Four spin-½ fermions in a triple well, in one dimension

Four spin-½ fermions (ħ = m = 1) move in the continuum on the whole line, in the potential v(x) = −7 exp(−(x + 2.5)²/0.5625) − 6.5 exp(−(x − 0.5)²/0.5625) − 7 exp(−(x − 2.5)²/0.5625). They have the Rydberg-dressed repulsion w(r) = 0.5/[1 + (r/2)⁶]. E is the lowest singlet, and E′ the lowest triplet.

Bounds, including those on v and orbital energies, are rounded outwards (lower ones down, upper ones up). Gaps come from the printed numbers.

Cutting the line at ±8 with Neumann conditions can only lower E, and v ≥ −0.001 outside. With one, two, three or four particles out there, their repulsion dropped and the rest bounded as below, the energy is at least −14.217 − 0.001 = −14.218, −9.762 − 2 × 0.001 = −9.764, −4.926 − 3 × 0.001 = −4.929 or −4 × 0.001 = −0.004. So a lower bound for |x| < 8 holds on the whole line, up to −14.218.

Inside the cuts, orbitals 1 to 4 have energies of at least −4.926, −4.842, −4.458, −1.798. Dropping w gives E ≥ −2 × 4.926 − 2 × 4.842 = −19.536.

A preliminary trial state gives E ≤ −18.54. Bazley's inequality w ≥ P[P(w + c)⁻¹P]⁻¹P − c holds for any projection P and shift c > 0. If P keeps the orbital products with energy under the cutoff −18.54 + 6c, all others stay at or above −18.54, and a finite matrix gives the bound. Projected singly, the pairs in the orbitals (1,1,2,2), even or odd under exchange, would trade means for harmonic means:
pair | number | ⟨w⟩ | 1/⟨1/(w + 0.3)⟩ − 0.3
(1,1) even | 1 | 0.472 | 0.457
(1,2) odd | 3 | 0.0064 − 0.0002 ≈ 0.0062 | 0.0054
(1,2) even | 1 | 0.0064 + 0.0002 ≈ 0.0066 | 0.0055
(2,2) even | 1 | 0.497 | 0.496
First order is about −19.536 + 0.472 + 3 × 0.0062 + 0.0066 + 0.497 ≈ −18.542. The cutoff −16.74 keeps six singlets and gives −18.552. The best trial state's main configurations in the first eight orbitals have these uncertified weights.
orbitals | energy | in that matrix's lowest state | in the best trial state
(1,1,2,2) | −2 × 4.926 − 2 × 4.842 = −19.536 | 0.9861 | 0.9939
(1,2,2,3) | −4.926 − 2 × 4.842 − 4.458 = −19.068 | 0.0118 | 0.0046
(2,2,3,3) | −2 × 4.842 − 2 × 4.458 = −18.600 | 0.0021 | 0.0013
all others | – | under 0.0005 | 0.0002

Rayleigh–Ritz with walls at ±8 gives upper bounds, and gaps are relative to w's effect, 0.992.
c | cutoff | Neumann states | lower | upper | gap | time
0.3 | −16.74 | 6 | −18.5515 | −18.5428 | 0.88% | 50 ms
0.7 | −14.34 | 35 | −18.54448 | −18.54350 | 0.099% | 90 ms
1 | −12.54 | 96 | −18.54395 | −18.54354 | 0.041% | 0.16 s
1.5 | −9.54 | 346 | −18.543688 | −18.543590 | 0.0099% | 0.28 s
2 | −6.54 | 986 | −18.543636 | −18.543599 | 0.0037% | 1.3 s
So −18.543636 ≤ E ≤ −18.543599. The trial state has ⟨Σw⟩ ≈ 0.987 and largest natural occupations 2.000, 1.997, 0.003, under 0.001, with 2.00, 0.22 and 1.78 particles nearest to x = −2.5, 0.5 and 2.5.

The same method encloses the other states.
state | bound without w (inside the cuts) | main orbitals and weight | lower | upper | minus E
lowest triplet | −19.152 | (1,2,2,3), over 99% | −18.17273 | −18.17256 | [0.370869, 0.371076]
lowest quintet | −16.024 | (1,2,3,4), 99% | −14.91742 | −14.91713 | [3.626179, 3.626506]
The ratio of the quintet's excitation energy to the triplet's lies in [9.7720, 9.7785].

Other repulsions give:
w | E | E′ − E
0.05/[1 + (r/2)⁶] | [−19.43513, −19.43511] | [0.39634, 0.39638]
0.125/[1 + (r/2)⁶] | [−19.28614, −19.28612] | [0.41385, 0.41394]
0.25/[1 + (r/2)⁶] | [−19.03816, −19.03812] | [0.41999, 0.42021]
0.75/[1 + (r/2)⁶] | [−18.05175, −18.05154] | [0.32104, 0.32245]